Free energy of the spin-½ Heisenberg model in a field on the edge-decorated cubic lattice with two types of bond at T = 5

The infinite edge-decorated cubic lattice has sites A, B, C and D in each cell (x,y,z). With a bare letter meaning cell 0, the bonds of type 1 are the translates of A–C, A–C(0,0,−1), B–C and B–C(−1,0,0); those of type 2 are the translates of C–D and C–D(0,−1,0). Each site has Pauli matrices σ = (X, Y, Z), and H is the sum of σᵢ·σⱼ over bonds of type 1, −(1/2) σᵢ·σⱼ over bonds of type 2 and −Zᵢ over sites. Bound f = −T ln tr e^(−H/T) per site.

Bounds are rounded outwards (lower ones down, upper ones up). Gaps and their scale Δ come from the printed numbers, and Δ is rounded up.

Cover the lattice with copies of a tile of N sites. The product of their Gibbs states gives Nf ≤ −T ln tr e^(−H_tile/T) + ⟨cut bonds⟩ (Gibbs–Bogoliubov). For a lower bound, put bonds related by H's symmetries in one class, and divide each coupling in the tile by the share of its class that the tiles keep. H is then the mean of that tiling's symmetric images, and as f is concave in H, Nf is at least the scaled tile's free energy.

The tile 1 = A, 2 = B, 3 = C, 4 = D has these levels, with Sᶻ = ΣZᵢ/2.
total spin 0: −9/2, 3/2
total spin 1: (−1 − 4√3)/2, −1/2, (−1 + 4√3)/2
total spin 2: 3/2
These are without the field, which adds −2 Sᶻ.
The trace is e^(1.19) + e^(9/10) + e^(0.79) + 2e^(1/2) + e^(0.39) + … ≈ 19.754, and the cut bonds add 0.0271, so f ≤ −3.7224. Scaling 1–3, 2–3, 3–4 by 2 makes the trace e^(1.99) + e^(9/5) + e^(1.59) + e^(1.19) + e^(3/5) + … ≈ 30.069, so f ≥ −4.2544.

These are the bounds from the tiles found to keep the most squared coupling, with times that leave out that search.
N | bonds kept | f ≥ | f ≤ | time
4 | 3 of 6 | −4.2544 | −3.7224 | 0.03 s
8 | 7 of 12 | −4.1097 | −3.7600 | 0.07 s
12 | 11 of 18 | −4.0759 | −3.7726 | 4 s

Now order the sites by z, then y, then x, then letter. Give each a shield, a few earlier sites, and let h be its bonds to earlier sites plus its field. By strong subadditivity, f is at least the mean over sites of ⟨h⟩ − T[S(site and shield) − S(shield)]. Each term alone is at least −T ln λmax(R), where R is e^(−h/T) traced over the site.
A has the earlier neighbour C(0,0,−1), and R has eigenvalues 2.093, 2.268. Its shield then grows by D(0,−1,0), C(−1,0,0), D(1,−1,0).
B has the earlier neighbour C(−1,0,0), and R has eigenvalues 2.093, 2.268. Its shield then grows by A, D(0,−1,0), D(1,−1,0).
C has the earlier neighbours B, A, D(0,−1,0), and R has eigenvalues 2.030, 2.108, 2.225, 2.253, 2.370, 2.503, 2.556, 2.810. Its shield then grows by D(1,−1,0).
D has the earlier neighbour C, and R has eigenvalues 2.030, 2.108. Its shield then grows by C(0,1,−1), D(−1,0,0), C(1,1,−1).
So −(5/4) ln(2.268 × 2.268 × 2.810 × 2.108) gives f ≥ −4.28. The Markov entropy decomposition instead minimizes that mean over density matrices that agree wherever their images under H's symmetries overlap, with shields grown to k sites. Its gap to the best tiling's f ≤ −3.7726 is given relative to Δ = 0.440, the most that the best lower bound lets f lie below −T ln 2.
k | unknown averages | f ≥ | gap/Δ | time
1 | 29 | −3.9687 | 45% | 0.2 s
2 | 47 | −3.9098 | 31% | 0.1 s
3 | 109 | −3.9051 | 30% | 0.3 s
4 | 463 | −3.9050 | 30% | 1 s

These are some uncertified averages in the density matrices that attain those bounds, with a dash where none of them holds the sites.
average | k = 1 | k = 2 | k = 4
⟨XX⟩ on A, C | −0.258 | −0.232 | −0.226
⟨ZZ⟩ on A, C | −0.242 | −0.215 | −0.210
⟨XX⟩ on C, D | 0.128 | 0.088 | 0.085
⟨ZZ⟩ on C, D | 0.139 | 0.104 | 0.101
⟨Z⟩ on A | 0.134 | 0.139 | 0.139
⟨Z⟩ on C | 0.082 | 0.085 | 0.086
⟨Z⟩ on D | 0.203 | 0.207 | 0.207
⟨ZZ⟩ on A, D(0,−1,0) | −0.280 | −0.005 | 0.011
⟨ZZ⟩ on C(0,0,−1), D(0,−1,0) | – | 0.033 | 0.023

For comparison, the high-temperature series −T ln 2 − (35/16)T⁻¹ − (3/16)T⁻² + (1103/384)T⁻³ is no bound. It is set beside the bounds on f here.
T | k = 3 ≥ | tiles ≤ | series
20 | −13.973 | −13.942 | −13.972
10 | −7.152 | −7.088 | −7.149
5 | −3.906 | −3.772 | −3.888
5/2 | −2.587 | −2.295 | −2.454
5/4 | −2.296 | −1.767 | −1.266